A waveguide of width 3 with three bulges

x | 0 | 6 | 12 | 15 | 18 | 19 | 21 | 23
ceiling | 3 | 3 | 0 | 4 | 0 | 1 | −3 | −2
floor | 0 | −2 | −2 | −1 | −2 | −3 | −5 | −5

Two hard walls run straight between these heights, and level beyond them. Bound the eigenvalues λₙ of −∇² below the continuum.

Bounds are rounded outwards (lower ones down, upper ones up), and all levels with the potential V are rounded down. Gaps and percentages come from the printed numbers.

The continuum's edge is π²/9 = 1.096623. A cross-section of width w costs at least V = π²/w², so the lowest level of −f″ + Vf is a lower bound. Trial states f(x) times the local transverse ground state instead see W = V + (π²(a² + ab + b²)/3 + (a − b)²/4)/w², where a and b are the floor's and ceiling's slopes. So every level of −f″ + Wf is an upper bound (Born–Huang).

x | w | a, b | Ww²
0 to 6 | 3 to 5 | −1/3, 0 | 28π²/27 + 1/36 = 10.26
6 to 12 | 5 to 2 | 0, −1/2 | 13π²/12 + 1/16 = 10.75
12 to 15 | 2 to 5 | 1/3, 4/3 | 16π²/9 + 1/4 = 17.80
15 to 18 | 5 to 2 | −1/3, −4/3 | 16π²/9 + 1/4 = 17.80
18 to 19 | 2 to 4 | −1, 1 | 4π²/3 + 1 = 14.16
19 to 21 | 4 to 2 | −1, −2 | 10π²/3 + 1/4 = 33.15
21 to 23 | 2 to 3 | 0, 1/2 | 13π²/12 + 1/16 = 10.75

At the energy edge − κ², the solution that decays on the left starts with f′/f = κ. By Sturm, a level lies lower exactly if f has a node or ends with f′/f < −κ. In unit steps, integrate with each step's least V at κ = 0.74, and with its largest W at κ = 0.63. The integration carries unrounded values.

to x | w there | least V | f′/f | largest W | f′/f
1 | 10/3 | 0.888 | 0.627 | 1.140 | 0.655
2 | 11/3 | 0.734 | 0.504 | 0.924 | 0.536
3 | 4 | 0.617 | 0.382 | 0.763 | 0.392
4 | 13/3 | 0.526 | 0.259 | 0.641 | 0.238
5 | 14/3 | 0.453 | 0.126 | 0.547 | 0.061
6 | 5 | 0.395 | −0.032 | 0.471 | −0.175
7 | 9/2 | 0.395 | −0.202 | 0.531 | −0.434
8 | 4 | 0.487 | −0.334 | 0.672 | −0.823
9 | 7/2 | 0.617 | −0.397 | 0.878 | −2.945
10 | 3 | 0.806 | −0.252 | 1.195 | node
11 | 5/2 | 1.097 | 0.271 | 1.721 | –
12 | 2 | 1.579 | 0.872 | 2.689 | –
13 | 3 | 1.097 | 0.768 | 4.449 | –
14 | 4 | 0.617 | 0.476 | 1.977 | –
15 | 5 | 0.395 | 0.209 | 1.112 | –
16 | 4 | 0.395 | 0.038 | 1.112 | –
17 | 3 | 0.617 | 0.100 | 1.977 | –
18 | 2 | 1.097 | 0.521 | 4.449 | –
19 | 4 | 0.617 | 0.389 | 3.540 | –
20 | 3 | 0.617 | 0.330 | 3.683 | –
21 | 2 | 1.097 | 0.621 | 8.287 | –
22 | 5/2 | 1.579 | 0.953 | 2.689 | –
23 | 3 | 1.097 | 0.784 | 1.721 | –

The first ends above −0.74 with no node, so no level is below 0.5490. The second has a node, so λ₁ ≤ 0.6998. These and finer steps give these levels, where with V only the first is a bound:

step | levels with V | with W
1 | 0.5569, 0.6846, 0.8589, 1.0173 | 0.6864, 1.0379
1/4 | 0.5875, 0.7978, 0.9072 | 0.6422, 0.9804
1/32 | 0.5976, 0.8359, 0.9221 | 0.6309, 0.9645

Cutting off a lead 1.5 widths down with a Robin wall of coefficient κ leaves a tail that costs at least its threshold minus κ². So λₙ is at least the smaller of that and the cut region's n-th level, which finite elements bound by Lehmann–Goerisch. The same functions, with tails that decay at the rate κ, give upper bounds. Binding is the edge minus the upper bound.

n | κ | lower | upper | binding/edge | gap/binding
1 | 0.6852 | 0.626951 | 0.626953 | 42.8% | 0.00043%
2 | 0.383 | 0.949867 | 0.949868 | 13.4% | 0.00068%

Neumann cuts at x = 0 and 23 leave level 3 at or above 1.121, so exactly two levels lie below the edge. Of the binding energies of the first two, in steps of 1/32, V gives 106% and 178%, and W gives 99% and 90%. The stepped V also has one spurious level.